Ising diamond chain, with J₁, J₂, J₃, J₄, J₅, J₆ and h

Each cell of an infinite diamond chain has spins a, b and c, each ±1. A prime marks a spin of the previous cell. The energy is the sum over cells of w = J₁bc + J₂(ab + ac′) + J₃(ac + ab′) + J₄aa′ + J₅(bc′ + cb′) + J₆aa′b′c′ − h(a + b + c). Bound the least energy per cell, E₀, over all sequences, for (J₁, J₂, J₃, J₄, J₅, J₆, h) = (−2, 2, 1, 1, 1, 1, 2), (2, 3, −3, 2, −2, 2, 4) and (−5, 3, 4, −3, 4, −3, 4).

A sequence is a walk v → v′ on 8 states, the last cell, and w(x) is the cost of appending x. For any function u, u(v′) − u(v) telescopes, so E₀ ≥ min [w + u(v′) − u(v)] over all steps. Any cycle's mean cost is an upper bound, and the best u reaches the minimum mean cycle.

For (−2, 2, 1, 1, 1, 1, 2), no step is cheaper than appending +++ to −−−, so E₀ ≥ −2 − 1 − 2 − 1 − 6 = −12. Let fₖ(v) = min [w + fₖ₋₁(v′)], with f₀ = 0, be the least cost of k steps from v.

v | w(+++) | w(++−) | w(+−+) | w(+−−) | w(−++) | w(−+−) | w(−−+) | w(−−−) | f₁ | f₂ | f₃ | f₄
+++ | 2 | 6 | 4 | 0 | −10 | −2 | 0 | 0 | −10 | −16 | −22 | −32
++− | −6 | −2 | 0 | −4 | −6 | 2 | 8 | 8 | −6 | −16 | −22 | −28
+−+ | −4 | 4 | −2 | −2 | −8 | 4 | 2 | 6 | −8 | −14 | −20 | −30
+−− | −8 | 0 | −2 | −2 | −8 | 4 | 6 | 10 | −8 | −18 | −24 | −30
−++ | −2 | 2 | 0 | −4 | −6 | 2 | 4 | 4 | −6 | −12 | −22 | −28
−+− | −6 | −2 | 0 | −4 | −6 | 2 | 8 | 8 | −6 | −16 | −22 | −28
−−+ | −4 | 4 | −2 | −2 | −8 | 4 | 2 | 6 | −8 | −14 | −20 | −30
−−− | −12 | −4 | −6 | −6 | −4 | 8 | 10 | 14 | −12 | −22 | −28 | −34

Cutting the walk into free pieces of k steps gives E₀ ≥ min fₖ/k = −12, −11, −28/3, −17/2. Karp's algorithm finds the cycle (+++ −++ +−−), which gives E₀ ≤ −22/3, leaving gaps of 22%, 17%, 9.4%, 5.5%. Gaps are relative to the full range of the energy per cell, from the minimum to the maximum mean cycle, 64/3. Take u = min [fₖ + (22/3)k] over k = 0 to 4. Then no excess Δ = w + u(v′) − u(v) + 22/3 is negative:

v | u | Δ(+++) | Δ(++−) | Δ(+−+) | Δ(+−−) | Δ(−++) | Δ(−+−) | Δ(−−+) | Δ(−−−)
+++ | −8/3 | 28/3 | 44/3 | 40/3 | 20/3 | 0 | 20/3 | 28/3 | 8/3
++− | −4/3 | 0 | 16/3 | 8 | 4/3 | 8/3 | 28/3 | 16 | 28/3
+−+ | −2/3 | 4/3 | 32/3 | 16/3 | 8/3 | 0 | 32/3 | 28/3 | 20/3
+−− | −10/3 | 0 | 28/3 | 8 | 16/3 | 8/3 | 40/3 | 16 | 40/3
−++ | 0 | 8/3 | 8 | 20/3 | 0 | 4/3 | 8 | 32/3 | 4
−+− | −4/3 | 0 | 16/3 | 8 | 4/3 | 8/3 | 28/3 | 16 | 28/3
−−+ | −2/3 | 4/3 | 32/3 | 16/3 | 8/3 | 0 | 32/3 | 28/3 | 20/3
−−− | −22/3 | 0 | 28/3 | 8 | 16/3 | 32/3 | 64/3 | 24 | 64/3

Δ vanishes along +−− → +++ → −++ → +−−, which repeats (+++ −++ +−−), so E₀ = (3J₁ − 2J₂ − 2J₃ − J₄ − 2J₅ − J₆ − 3h)/3 = −22/3. No other cycle ties. A cheapest fault, …(+++ −++ +−−) +++ −++ −++ +−− (+++ −++ +−−)…, pays 4/3 on −++ → −++. Now vary h ≥ 0 alone. As E₀ is concave, certificates at the crossings and limits (not shown) prove the whole table.

a ground state | E₀ | range
(+++ −−−) | −6 | 0 ≤ h ≤ 2/3
(+++ −++ +−−) | (−16 − 3h)/3 | 2/3 ≤ h ≤ 10/3
(+++ −++) | −2 − 2h | 10/3 ≤ h ≤ 10
(+++) | 8 − 3h | h ≥ 10

For (2, 3, −3, 2, −2, 2, 4), no step is cheaper than appending +−+ to ++−, so E₀ ≥ −2 − 6 − 6 + 2 − 4 − 2 − 4 = −22.

v | w(+++) | w(++−) | w(+−+) | w(+−−) | w(−++) | w(−+−) | w(−−+) | w(−−−) | f₁ | f₂ | f₃ | f₄
+++ | −10 | 4 | −8 | 14 | −10 | −8 | 4 | 14 | −10 | −30 | −44 | −66
++− | −16 | −2 | −22 | 0 | 4 | 6 | 10 | 20 | −22 | −36 | −58 | −72
+−+ | −4 | 2 | −2 | 12 | −8 | −14 | 6 | 8 | −14 | −36 | −50 | −72
+−− | −2 | 4 | −8 | 6 | −2 | −8 | 4 | 6 | −8 | −30 | −44 | −66
−++ | −18 | −4 | −16 | 6 | −2 | 0 | 12 | 22 | −18 | −30 | −52 | −66
−+− | −16 | −2 | −22 | 0 | 4 | 6 | 10 | 20 | −22 | −36 | −58 | −72
−−+ | −4 | 2 | −2 | 12 | −8 | −14 | 6 | 8 | −14 | −36 | −50 | −72
−−− | −10 | −4 | −16 | −2 | 6 | 0 | 12 | 14 | −16 | −30 | −52 | −66

So E₀ ≥ min fₖ/k = −22, −18, −58/3, −18. Karp's algorithm finds the cycle (+−+ −+−), which gives E₀ ≤ −18, leaving gaps of 13%, 0, 4.2%, 0. Gaps are relative to the full range, 32. Take u = min [fₖ + 18k] over k = 0 to 4. Then no excess Δ = w + u(v′) − u(v) + 18 is negative:

v | u | Δ(+++) | Δ(++−) | Δ(+−+) | Δ(+−−) | Δ(−++) | Δ(−+−) | Δ(−−+) | Δ(−−−)
+++ | 0 | 8 | 18 | 10 | 32 | 8 | 6 | 22 | 32
++− | −4 | 6 | 16 | 0 | 22 | 26 | 24 | 32 | 42
+−+ | 0 | 14 | 16 | 16 | 30 | 10 | 0 | 24 | 26
+−− | 0 | 16 | 18 | 10 | 24 | 16 | 6 | 22 | 24
−++ | 0 | 0 | 10 | 2 | 24 | 16 | 14 | 30 | 40
−+− | −4 | 6 | 16 | 0 | 22 | 26 | 24 | 32 | 42
−−+ | 0 | 14 | 16 | 16 | 30 | 10 | 0 | 24 | 26
−−− | 0 | 8 | 10 | 2 | 16 | 24 | 14 | 30 | 32

Δ vanishes along −+− → +−+ → −+−, which repeats (+−+ −+−), so E₀ = 2J₃ + 2J₅ + J₆ − J₁ − 2J₂ − J₄ = −18. No other cycle ties. A cheapest fault, …(+−+ −+−) +++ −+− (+−+ −+−)…, pays 6 on −+− → +++ and 6 on +++ → −+−, or 12 in all. Now vary h ≥ 0 alone.

a ground state | E₀ | range
(+−+ −+−) | −18 | 0 ≤ h ≤ 6
(+++ −++) | −6 − 2h | 6 ≤ h ≤ 8
(+++) | 2 − 3h | h ≥ 8

For (−5, 3, 4, −3, 4, −3, 4), no step is cheaper than appending +++ to +−−, so E₀ ≥ −5 − 3 − 8 − 3 − 12 = −31.

v | w(+++) | w(++−) | w(+−+) | w(+−−) | w(−++) | w(−+−) | w(−−+) | w(−−−) | f₁ | f₂ | f₃ | f₄
+++ | −1 | 1 | 3 | −15 | −9 | 9 | 7 | 5 | −15 | −46 | −61 | −92
++− | −9 | −7 | 11 | −7 | −17 | 1 | 15 | 13 | −17 | −38 | −59 | −84
+−+ | −11 | 7 | −7 | −9 | −15 | 19 | 1 | 15 | −15 | −40 | −57 | −86
+−− | −31 | −13 | −11 | −13 | −11 | 23 | 21 | 35 | −31 | −46 | −77 | −92
−++ | 11 | 13 | 15 | −3 | −21 | −3 | −5 | −7 | −21 | −42 | −63 | −84
−+− | −9 | −7 | 11 | −7 | −17 | 1 | 15 | 13 | −17 | −38 | −59 | −84
−−+ | −11 | 7 | −7 | −9 | −15 | 19 | 1 | 15 | −15 | −40 | −57 | −86
−−− | −19 | −1 | 1 | −1 | −23 | 11 | 9 | 23 | −23 | −44 | −65 | −86

So E₀ ≥ min fₖ/k = −31, −23, −77/3, −23. Karp's algorithm finds the cycle (+++ +−−), which gives E₀ ≤ −23, leaving gaps of 17%, 0, 5.8%, 0. Gaps are relative to the full range, 46. Take u = min [fₖ + 23k] over k = 0 to 4. Then no excess Δ = w + u(v′) − u(v) + 23 is negative:

v | u | Δ(+++) | Δ(++−) | Δ(+−+) | Δ(+−−) | Δ(−++) | Δ(−+−) | Δ(−−+) | Δ(−−−)
+++ | 0 | 22 | 24 | 26 | 0 | 14 | 32 | 30 | 28
++− | 0 | 14 | 16 | 34 | 8 | 6 | 24 | 38 | 36
+−+ | 0 | 12 | 30 | 16 | 6 | 8 | 42 | 24 | 38
+−− | −8 | 0 | 18 | 20 | 10 | 20 | 54 | 52 | 66
−++ | 0 | 34 | 36 | 38 | 12 | 2 | 20 | 18 | 16
−+− | 0 | 14 | 16 | 34 | 8 | 6 | 24 | 38 | 36
−−+ | 0 | 12 | 30 | 16 | 6 | 8 | 42 | 24 | 38
−−− | 0 | 4 | 22 | 24 | 14 | 0 | 34 | 32 | 46

Δ vanishes along +−− → +++ → +−−, which repeats (+++ +−−), so E₀ = J₁ + J₄ − 2J₅ + J₆ − h = −23. No other cycle ties. A cheapest fault, …(+++ +−−) +−− (+++ +−−)…, pays 10 on +−− → +−−. Now vary h ≥ 0 alone.

a ground state | E₀ | range
(+++ +−−) | −19 − h | 0 ≤ h ≤ 15
(+++) | 11 − 3h | h ≥ 15